Raising a lower bound one Pauli string at a time: 8 electrons in 7 orbitals of the formamidinium ion with its C–N3 bond stretched to 1.85 Å

The formamidinium ion (CH₅N₂⁺, SMILES NC=[NH2+], with its heavy atoms numbered from the left), with its C–N3 bond stretched from 1.30 to 1.85 Å. Bond lengths in Å: N1–C 1.30; N3–H8 1.01. We keep 8 electrons in 7 localized RHF/cc-pVDZ orbitals, and freeze the other 16. Filled in the mean field: 1 = σ(N3–H8), 2 = π(N1–C), 3 = σ(C–N3), 4 = p(N3). Empty: 5 = σ*(C–N3), 6 = π*(N1–C), 7 = σ*(N3–H8).

We keep only the states in which each of the orbital pairs (1, 7), (2, 6) and (3, 5) holds one up and one down electron. Orbital 4 stays full. Each electron is then a qubit, which is 0 in the first orbital of its pair and 1 in the second. Qubits 1, 2 and 3 are the pairs' up electrons, and 4, 5 and 6 their down electrons. Leaving out states can only raise the energy, so a lower bound for these qubits is not one for the whole active space. In Pauli strings, with rounded coefficients in millihartree and without its constant or any very small terms, H is defined as the average of this sum and its image under the exchange of qubits 1 ↔ 4, 2 ↔ 5 and 3 ↔ 6:
3 X1 − 978 Z1 − 122 X2 − 427 Z2 + 55 X3 − 507 Z3 − 15 X1X2 − 15 X1Z2 − 3 Z1X2 − 2 Z1Z2 − 83 X1X3 − 12 X1Z3 + 4 Y1Y3 − 7 Z1X3 − 2 Z1Z3 + 157 X1X4 + 67 X1Z4 + 24 Z1Z4 − 16 X1X5 − 17 X1Z5 − 3 Z1X5 − 3 Z1Z5 − 107 X1X6 − 26 X1Z6 − 20 Z1X6 − 3 Z1Z6 − 41 X2X3 − 17 Z2X3 + 121 X2X5 + 127 X2Z5 + 41 Z2Z5 − 61 X2X6 − 32 Z2X6 + 2 Z2Z6 + 177 X3X6 + 22 X3Z6 + 11 Z3Z6

E₀ is the lowest eigenvalue of this H. Its energy is linear in the moments, the expectation values of Pauli strings. As H is real, we can take the state to be real, so that strings with an odd number of Y's have moment zero. We also average the state over the exchange, so that a string and its image have the same moment. Minimizing ⟨H⟩ over all values of the moments that meet a chosen set of necessary conditions is a semidefinite program, and gives a lower bound (the moment or sum-of-squares hierarchy, or bootstrap).

The conditions that we impose are:
- Box bounds: every moment is within ±1.
- The square O†O has ⟨O†O⟩ ≥ 0 for every real combination O of the operators in a chosen basis, so that their moment matrix ⟨A†B⟩ is positive semidefinite. The basis can hold 1 and any string on one or two qubits, times i if it has an odd number of Y's. Products follow from X² = Y² = Z² = 1, XY = iZ, YZ = iX and ZX = iY. A moment enters the program when it first appears in H or in a condition, so a larger basis can bring new unknowns. So we test a candidate on the known part of its matrix, leaving out the operators whose products with it are new moments.

This H is small enough to diagonalize, so we do that first. To make a trial state, we take the main kets of the exact lowest state, and optimize and round their amplitudes. This trial state, which we don't normalize, gives an upper bound. Its kets give the qubits in order, with Z = 1 on 0 and Z = −1 on 1.
ψ = 200|000000⟩ − 33|001001⟩ − 30|010010⟩ − 15|100100⟩ − 8|010000⟩ − 8|000010⟩ + 6|001100⟩ + 6|001010⟩ + 6|100001⟩ + 6|010001⟩ + 5|011011⟩ + 3|101000⟩ + 3|000101⟩ + 3|101101⟩ − 2|001000⟩ + 2|110110⟩ − 2|000001⟩ − |100000⟩ + |110000⟩ + |011000⟩ − |000100⟩ + |010100⟩ + |110100⟩ + |100010⟩ + |011010⟩ + |000110⟩ + |100110⟩ − |011110⟩ + |011001⟩ + |010011⟩ − |110011⟩ + |001011⟩
Its energy is U ≈ −1909.313, and its correlation energy, counted from its first ket, is 65. By the gap we mean U minus the lower bound, and by a gain or loss a rise or fall of the lower bound. We also use E₀ to judge our progress and decide when to stop.

We start with these operators in the basis:
Basis: 1, X1, Z1, X2, Z2, X3, Z3, X4, Z4, X5, Z5, X6, Z6
The bound is then −2362.

At each step we look for single operators or small groups that would rule out the current minimizer, and shortlist them, mainly by cheap estimates that use ψ. We try each candidate by solving again, and keep the one that raises the bound most per operator. Those that we show or work through are picked afterwards: the winner, and a sample that favours large gains and violations. Choices are made before rounding, and ties or very near ties are broken arbitrarily. Gains, losses and computed bounds follow from the rounded gaps, so a very small gain or loss shows as zero. Moments, matrix entries, weights and other diagnostics are each rounded from unrounded values, so they can disagree in the last digits, or show as zero when small. Numbers are computed in floating point unless they are called proved. Proved bounds are rounded outwards, and the windows between them come from the printed numbers, as do percentages. By the minimizer we mean the optimal moments, taken near their analytic centre if they aren't unique.

The dual solution is a certificate: it writes ⟨H⟩ as the bound plus nonnegative terms, such as weighted squares. A term's slack is its value in ψ, so the slacks add up to the gap and show where the bound, or ψ, falls short. In a tight certificate, an operator's square can therefore have a large weight only if the operator nearly annihilates ψ. A certificate's split into squares isn't unique, so squares that we quote in different places can come from different splits. If a square averages to −v at the minimizer, forcing it up to zero should raise the bound by about kv²/2, where k is its stiffness. A new operator often gains more than that, since it allows other squares too. One extra solve gives the stiffness of every square: 1/k = gᵀ(∇²Φ)⁻¹g, where g is the gradient of that average with respect to the independent moments, and Φ = −μ Σ log det is the interior-point solver's barrier, summed over the blocks and scalar inequalities, at the central path's point with μ = gap/200. These estimates can be a poor guide, so we leave them out of a step's table, or its set of worked examples, if that has an estimate far above the gap.

Step 1. The gap is 453. We try 33 candidates, and show 10.
Terms with most slack, taking at most one from each block: the square of X1 + X4 − 0.92 X3 − 0.92 X6 + … with weight 60 has 157.
(a) The minimizer has ⟨X1X3⟩ = −0.99 (0.02 in ψ; coefficient −83 in ⟨H⟩, counting every term with this moment), ⟨Y1Y3⟩ = −1 (−0.04 in ψ; coefficient 4 in ⟨H⟩) and ⟨Z1Z3⟩ = 0.99. For O = X4 + X6 + iY4Z6,
⟨O†O⟩ = 3 + 2⟨X1X3⟩ − 2⟨Z1Z3⟩ + 2⟨Y1Y3⟩ = 3.00 − 1.98 − 1.98 − 2.00 = −2.96, against 1.1 in ψ.
Adding iY4Z6 would give the enlarged matrix the lowest eigenvalue −1.0, whose eigenvector's square has stiffness 28, which suggests a gain of 14. It gains 142.
(b) The minimizer has ⟨X1X6⟩ = 1.00 (0.05 in ψ; coefficient −107 in ⟨H⟩) and ⟨Z3⟩ = 1.00. For O = X3 + 0.7 iY3 − 0.7 X4,
⟨O†O⟩ = 1.98 − 1.4⟨Z3⟩ − 1.4⟨X1X6⟩ = 1.98 − 1.40 − 1.40 = −0.82, against 0.59 in ψ.
Adding iY3 would give eigenvalue −0.55 and stiffness 640, so we expect 97. It gains 184.
Gains from other candidates: iY4 → 167; iY4 and iY6 → 336; iY6 → 184; iZ1Y3 → 164; Y1Y4 and Z1Z4 → 136; Z1X4 → 138; iX2Y5 → 90; iZ4Y6 → 164.
We keep iY3. To see why iY3 and X3 go together, note that iY3|000000⟩ = −X3|000000⟩. So this ket of ψ is annihilated by iY3 + X3. Its square averages to 0.11 in ψ, against 1.0 for iY3 alone. The new certificate has iY3 in the square of X3 + 0.92 iY3 + 0.37 X6 + 0.12 Z3 + …, with weight 239, and its cross terms with iY3 supply 54 of the coefficient 55 of ⟨X3⟩ in ⟨H⟩.

Step 2. The gap is 268.5. We try 29 candidates, and show 11.
(a) The minimizer has ⟨Y1Y3⟩ = −1 (−0.04 in ψ; coefficient 4 in ⟨H⟩) and ⟨Z1⟩ = 1.00. For O = iY4 + 0.7 X4 + 0.7 iY6,
⟨O†O⟩ = 1.98 − 1.4⟨Z1⟩ + 1.4⟨Y1Y3⟩ = 1.98 − 1.40 − 1.40 = −0.82, against 0.54 in ψ.
Adding iY4 and iY6 would bring in the new moments ⟨Y1Y6⟩ and ⟨Y3Y6⟩. They gain 151.4, and separately they gain 147.6 and 0.0.
(b) The minimizer has ⟨X1X4⟩ = −0.99 (−0.15 in ψ; coefficient 157 in ⟨H⟩). For O = Z1 − X1X4 − 1.4,
⟨O†O⟩ = 3.96 − 2.8⟨Z1⟩ + 2.8⟨X1X4⟩ = 3.96 − 2.80 − 2.77 = −1.61, against 0.79 in ψ.
Adding X1X4 would bring in 4 new moments. It gains 134.1.
Gains from other candidates: iY1 → 151.4; iY4 → 147.6; iY1Z3 → 76.8; iX1Y4 → 133.7; iY1X4 → 133.7; X2X5 → 80.4; iX2Y5 → 86.3; X3X6 → 5.2; iZ4Y6 → 4.0.
We keep iY1. Note that iY1|000000⟩ = −X1|000000⟩. So this ket of ψ is annihilated by iY1 + X1. Its square averages to 0.027 in ψ, against 1.0 for iY1 alone. The new certificate has iY1 in the square of X1 + 0.98 iY1 + 0.17 X4 + 0.09 Z1 + …, with weight 450.

In tables, O combines the new operators, and perhaps some already in the basis, so that its square has a negative average at the minimizer.

Step 3. The gap is 117.1. We try 29 candidates, and show 8.
Terms with most slack: the square of X5 + 0.99 X2 + 0.54 Z5 − 0.75 + … with weight 61 has 96.
The off-diagonal moments that lower the minimizer's energy most, relative to ψ, are ⟨X2X5⟩ = −0.95 (−0.29 in ψ; coefficient 121 in ⟨H⟩), ⟨X2Z5⟩ = −0.32 (−0.09 in ψ; coefficient 127 in ⟨H⟩) and ⟨X3X6⟩ = −0.350 (−0.318 in ψ; coefficient 177 in ⟨H⟩).
The minimizer has ⟨X2X5⟩ = −0.95 (−0.29 in ψ; coefficient 121 in ⟨H⟩) and ⟨Z2Z6⟩ = 0.91. For O = X5 + 0.7 X2 + 0.7 iZ3Y5,
⟨O†O⟩ = 1.98 + 1.4⟨X2X5⟩ − 1.4⟨Z2Z6⟩ = 1.98 − 1.33 − 1.27 = −0.62, against 0.32 in ψ.
Adding iZ3Y5 would bring in the new moments ⟨Y2Y6⟩ and ⟨Y1Z3Y5⟩, and give eigenvalue −0.37 and stiffness 1400, so we expect 96. It gains 54.7.
Other candidates:
add | O | ⟨O†O⟩ | in ψ | gain
iY2 | X2 + 0.7 iY2 + 0.7 X5 | −0.73 | 0.24 | 104.5
iY5 | X5 + 0.7 X2 + 0.7 iY5 | −0.73 | 0.24 | 104.5
iX2Y5 | Z5 − 0.7 Z4 + 0.7 iX2Y5 | −0.75 | 0.26 | 86.1
iY2X5 | Z2 − 0.7 Z1 + 0.7 iY2X5 | −0.75 | 0.26 | 86.1
iY2Z6 | X2 + 0.7 X5 + 0.7 iY2Z6 | −0.62 | 0.32 | 54.7
X3Z6 | X3 + 0.5 iY3 − 0.5 X3Z6 + 0.3 X6 | −0.12 | 0.009 | 2.4
iZ4Y5 | X5 + 0.7 X2 + 0.7 iZ4Y5 | −0.75 | 0.26 | 77.7
We keep iY2. Note that iY2|000000⟩ = −X2|000000⟩. So this ket of ψ is annihilated by iY2 + X2. Its square averages to 0.10 in ψ, against 1.0 for iY2 alone. The new certificate has iY2 in the square of X2 + 0.93 iY2 + 0.39 X5 − 0.5 + …, with weight 154.

Step 4. The gap is 12.56. We try 30 candidates, and show 12.
(a) The minimizer has ⟨Z2Z3⟩ = 1.00 (0.90 in ψ) and ⟨X2X5⟩ = −0.39 (−0.29 in ψ; coefficient 121 in ⟨H⟩). For O = X2 + 0.9 iY2Z3 + 0.4 X5,
⟨O†O⟩ = 1.97 − 1.8⟨Z2Z3⟩ + 0.8⟨X2X5⟩ = 1.970 − 1.800 − 0.312 = −0.142, against 0.12 in ψ.
Adding iY2Z3 would bring in the new moment ⟨Y1Y2Z3⟩, and give eigenvalue −0.081 and stiffness 67, so we expect 0.22. It gains 0.33. The new minimizer satisfies this square mainly by moving ⟨Z2Z3⟩ from 1.00 to 0.86.
(b) The minimizer has ⟨Z2Z5⟩ = 0.68 (0.99 in ψ) and ⟨Z2⟩ = 0.92. For O = Z2 + Z5 − 0.7 X2X5 − 1.9,
⟨O†O⟩ = 6.1 + 2⟨Z2Z5⟩ − 7.6⟨Z2⟩ + 2.66⟨X2X5⟩ = 6.10 + 1.36 − 6.99 − 1.04 = −0.57, against 0.084 in ψ.
Adding X2X5 would bring in 4 new moments, and give eigenvalue −0.092 and stiffness 2100, so we expect 8.9. It gains 7.88.
Gains from other candidates: iY6 and Z3X6 → 2.62; Z1X2 and iZ1Y2 → 0.06; X1X4 → 1.23; X1Z4 and iY1Z4 → 1.24; Z1X4 and iZ1Y4 → 1.26; X2Z5 → 7.68; Z2Z5 → 3.34; Z2Z6 → 0.30; Z4Z6 → 0.07; iY5Z6 → 0.17.
We keep X2X5.

Step 5. The gap is 4.68. We try 30 candidates, and show 9.
(a) The minimizer has ⟨Z3Z6⟩ = 0.75 (0.99 in ψ), ⟨Z3⟩ = 0.934 and ⟨X3X6⟩ = −0.34. For O = Z3 + Z6 − 0.6 X3X6 − 1.9,
⟨O†O⟩ = 5.97 + 2⟨Z3Z6⟩ − 7.6⟨Z3⟩ + 2.28⟨X3X6⟩ = 5.97 + 1.50 − 7.10 − 0.78 = −0.41, against 0.062 in ψ.
Adding X3X6 would bring in 5 new moments, and give eigenvalue −0.070 and stiffness 3400, so we expect 8.3, except that a gain can't exceed the gap. It gains 2.20.
(b) The minimizer has ⟨Z1Z6⟩ = 0.971 (0.93 in ψ). For O = Z3 − 0.9 Z4 + 0.3 iY3X6,
⟨O†O⟩ = 1.9 − 1.8⟨Z1Z6⟩ + 0.6⟨X3X6⟩ = 1.900 − 1.748 − 0.204 = −0.052, against 0.029 in ψ.
Adding iY3X6 would bring in the new moments ⟨Y3Y6⟩, ⟨Y1Y3X6⟩ and ⟨Y2Y3X6⟩, and give eigenvalue −0.041 and stiffness 49, so we expect 0.04. It gains 0.05. The new minimizer satisfies this square mainly by moving ⟨Z1Z6⟩ from 0.971 to 0.936.
Gains from other candidates: iY6, iZ2Y6 and iZ5Y6 → 0.15; X1Z3 and iY1Z3 → 0.08; X1X4 → 1.02; iY3Z5 → 0.05; X3Z6 → 2.15; Z3Z6 → 1.18; Z4Z6 → 0.02.
We keep X3X6.

Step 6. The gap is 2.484. We try 29 candidates, and show 8.
Terms with most slack: the square of X1 + 0.99 iY1 + 0.29 Z1 − 0.49 + … with weight 148 has 1.3.
(a) The minimizer has ⟨X2X3X5X6⟩ = −0.77 (0.09 in ψ; coefficient 0 in ⟨H⟩) and ⟨Z2⟩ = 0.95. For O = X2X5 + 0.8 iX2Y5 + 0.6 X3X6,
⟨O†O⟩ = 2 − 1.6⟨Z2⟩ + 1.2⟨X2X3X5X6⟩ = 2.00 − 1.52 − 0.92 = −0.44, against 0.59 in ψ.
Adding iX2Y5 would bring in the new moments ⟨Y2Y5⟩, ⟨Y1X2Y5⟩ and ⟨X2Y3Y5⟩, and give eigenvalue −0.39 and stiffness 0.88, so we expect 0.067. It gains 0.127.
(b) The minimizer has ⟨Z1Z4⟩ = 0.932 (1.00 in ψ), ⟨Z1⟩ = 0.983 and ⟨X1X4⟩ = −0.168. For O = X1 + 0.5 iY1 − 0.5 X1Z4 + 0.2 X4,
⟨O†O⟩ = 1.54 − 2⟨Z1⟩ + 0.4⟨X1X4⟩ + 0.5⟨Z1Z4⟩ = 1.540 − 1.966 − 0.067 + 0.466 = −0.027, against 0.0059 in ψ.
Adding X1Z4 would bring in 10 new moments, and give eigenvalue −0.019 and stiffness 19000, so we expect 3.4, except that a gain can't exceed the gap. It gains 1.056.
Gains from other candidates: Z1Z3 → 0.008; X1X4 → 1.037; X2Z3 and iY2Z3 → 0.131; iY2X5 → 0.131; X2X6 → 0.036; iX3Y6 → 0.092.
We keep X1Z4. Note that X1Z4|000000⟩ = X1|000000⟩. So this ket of ψ is annihilated by X1Z4 − X1. Its square averages to 0.027 in ψ, against 1.0 for X1Z4 alone. The new certificate has X1Z4 in the square of X1 + 0.56 iY1 − 0.43 X1Z4 + 0.15 X4 + …, with weight 44.

Step 7. The gap is 1.428. We try 30 candidates, and show 11.
Terms with most slack: the square of X1 + 0.97 iY1 + 0.38 iY3 + 0.36 X3 + … with weight 290 has 0.54.
(a) The minimizer has ⟨X2X3X5X6⟩ = −0.39 (0.09 in ψ; coefficient 0 in ⟨H⟩), ⟨Z2⟩ = 0.95, ⟨X2X5⟩ = −0.29 and ⟨Z2X3X6⟩ = −0.45. For O = X2X5 + iY2X5 + 0.5 Z2 + 0.5 X3X6,
⟨O†O⟩ = 2.5 − 2⟨Z2⟩ + ⟨X2X3X5X6⟩ + ⟨X2X5⟩ + 0.5⟨Z2X3X6⟩ = 2.50 − 1.90 − 0.39 − 0.29 − 0.23 = −0.31, against 0.25 in ψ.
Adding iY2X5 would bring in the new moments ⟨Y2Y5⟩, ⟨Y1Y2X5⟩ and ⟨Y2Y3X5⟩, and give eigenvalue −0.19 and stiffness 3.9, so we expect 0.070. It gains 0.144.
(b) The minimizer has ⟨X2Z3X5⟩ = −0.44 (−0.27 in ψ; coefficient 0 in ⟨H⟩) and ⟨Z2⟩ = 0.950. For O = X2X5 + 0.9 iX2Y5 + 0.4 Z3,
⟨O†O⟩ = 1.97 − 1.8⟨Z2⟩ + 0.8⟨X2Z3X5⟩ = 1.970 − 1.710 − 0.352 = −0.092, against 0.040 in ψ.
Adding iX2Y5 would bring in the new moments ⟨Y2Y5⟩, ⟨Y1X2Y5⟩ and ⟨X2Y3Y5⟩, and give eigenvalue −0.19 and stiffness 3.9, so we expect 0.070. It gains 0.139.
Gains from other candidates: iY6 → 0.069; Z1X4 → 0.117; iZ1Y4 and X3Z4 → 0.068; X1X6 and iY1X6 → 0.077; iY3Z4 and iY3Z5 → 0.076; X3Z5, iY3Z5 and Z5X6 → 0.110; Z3Z5 → 0.070; iX3Y6 → 0.062; iY3Z6 → 0.034.
We keep iY2X5. Note that iY2X5|000000⟩ = −X2X5|000000⟩. So this ket of ψ is annihilated by iY2X5 + X2X5. Its square averages to 0.10 in ψ, against 1.0 for iY2X5 alone. The new certificate has iY2X5 in the square of X2 + 0.97 iY2 + 0.34 iY2X5 + 0.28 X2X5 + …, with weight 29.

Step 8. The gap is 1.284. We try 29 candidates, and show 10.
(a) The minimizer has ⟨Z1X3X6⟩ = −0.16 (−0.32 in ψ; coefficient 0 in ⟨H⟩), ⟨Z1⟩ = 0.99, ⟨Z3⟩ = 0.94 and ⟨X3X6⟩ = −0.32. For O = X6 + 0.9 X3 + 0.8 iY3 − 0.8 Z1X6,
⟨O†O⟩ = 3.09 + 1.8⟨X3X6⟩ − 1.6⟨Z1⟩ − 1.44⟨Z3⟩ − 1.44⟨Z1X3X6⟩ = 3.090 − 0.576 − 1.584 − 1.354 + 0.230 = −0.194, against 0.036 in ψ.
Adding Z1X6 would bring in 7 new moments, and give eigenvalue −0.072 and stiffness 160, so we expect 0.41. It gains 0.176.
(b) The minimizer has ⟨Z1Z6⟩ = 0.985 (0.93 in ψ). For O = Z3 − Z4 + 0.3 iY3X6,
⟨O†O⟩ = 2.09 − 2⟨Z1Z6⟩ + 0.6⟨X3X6⟩ = 2.090 − 1.970 − 0.192 = −0.072, against 0.032 in ψ.
Adding iY3X6 would bring in 4 new moments, and give eigenvalue −0.12 and stiffness 33, so we expect 0.24. It gains 0.112.
Gains from other candidates: iZ1Y3 → 0.096; iY1Z6 → 0.058; Z2Z5 → 0.100; X3X4 and iX3Y4 → 0.075; X3Z4 → 0.136; iX3Y6 → 0.104; iZ3Y6 → 0.067; Z4X6 → 0.171.
We keep Z1X6.

Step 9. The gap is 1.108. We try 29 candidates, and show 6.
Off the diagonal, the energy is lowered most by ⟨X1X4⟩ = −0.153 (−0.147 in ψ; coefficient 157 in ⟨H⟩), ⟨X2X6⟩ = 0.067 (0.057 in ψ; coefficient −61 in ⟨H⟩) and ⟨X1Z4⟩ = −0.020 (−0.012 in ψ; coefficient 67 in ⟨H⟩).
add | lowest eigenvector of the enlarged matrix | eigenvalue −v | eigenvector's square in ψ | k | kv²/2 | gain
iY5 | 0.5 X5 + 0.5 iY5 − 0.5 Z1X6 + 0.4 X6 + … | −0.044 | 0.0066 | 14 | 0.014 | 0.150
Z1X5 | 0.5 Z1X5 − 0.5 X6 + 0.5 Z1X6 − 0.5 X5 + … | −0.088 | 0.013 | 3.3 | 0.013 | 0.016
iZ1Y5 | 0.5 X5 − 0.5 Z1X6 + 0.5 iZ1Y5 + 0.5 X6 + … | −0.036 | 0.015 | 14 | 0.009 | 0.011
Z2Z5 | 0.5 Z2 − 0.5 Z2Z5 + 0.5 Z5 − 0.5 + … | −0.0034 | 0.00029 | 12000 | 0.069 | 0.081
X2X6, X5X6, iY5X6 | 0.5 X5X6 − 0.5 Z1 + 0.5 iY5X6 + 0.3 Z6 + … | −0.046 | 0.0092 | 11 | 0.012 | 0.170
X3Z4 | 0.5 X3Z4 − 0.5 X2 − 0.5 iY2 + 0.2 iY3 + … | −0.047 | 0.0079 | 11 | 0.012 | 0.021
We keep iY5.

Steps 10 to 14, showing only what we keep:
step | gap | add | O | ⟨O†O⟩ | in ψ | gain
10 | 0.958 | iZ3Y5 | iY5 + 0.9 X5 + 0.26 X2 − 0.16 iZ3Y5 + 0.1 Z5 + 0.07 iY3 | −0.0021 | 0.0044 | 0.138
11 | 0.820 | iX3Y5 | Z5 + 0.3 iY2X5 − 0.12 Z6 + 0.07 iZ3Y5 − 0.06 iX3Y5 − 0.83 | −0.0013 | 0.0025 | 0.082
12 | 0.738 | iY1Z3 | (no short one found with round coefficients and a sizeable violation) | – | – | 0.058
13 | 0.680 | Z1X4 | (no short one found with round coefficients and a sizeable violation) | – | – | 0.041
14 | 0.639 | X3Z6 | X3 + 0.56 iY3 − 0.4 X3Z6 + 0.32 X6 − 0.05 X4 + 0.03 iY5 | −0.00094 | 0.0044 | 0.035

With 14 operators added, the bound is −1909.917 and the gap is 0.604. We stop here to keep the program small.

Putting every allowed operator into the basis would leave a gap of 0.326.

The sum-of-squares certificate for the conditions that we chose, rounded to rational numbers and verified in exact arithmetic, proves E₀ ≥ −1909.917. These are some of its main squares:
weight | operator | slack
496 | X1 + 0.96 iY1 + 0.1 X4 − 0.07 X3 + … | 0.26
268 | X3 + 0.91 iY3 + 0.32 X6 − 0.09 X5 + … | 0.19
115 | X5 + 0.94 iY5 + 0.57 Z5 − 0.74 + … | 0.07
15 | iY2 + 0.96 X2 − 0.29 iY2X5 − 0.28 iY5 + … | 0.01
2.0 | Z5 + 0.21 iY2X5 + 0.15 Z3 − 0.84 + … | 0.002
1.8 | X4 − 0.99 Z1X4 + 0.91 Z1 − 0.79 Z4 + … | 0.03

With the trial state, we have proved −1909.917 ≤ E₀ ≤ −1909.313, a window of 0.604, or 0.93% of ψ's correlation energy. Our earlier diagonalization gave E₀ ≈ −1909.640, so the lower bound is off by 0.277 and the upper by 0.327.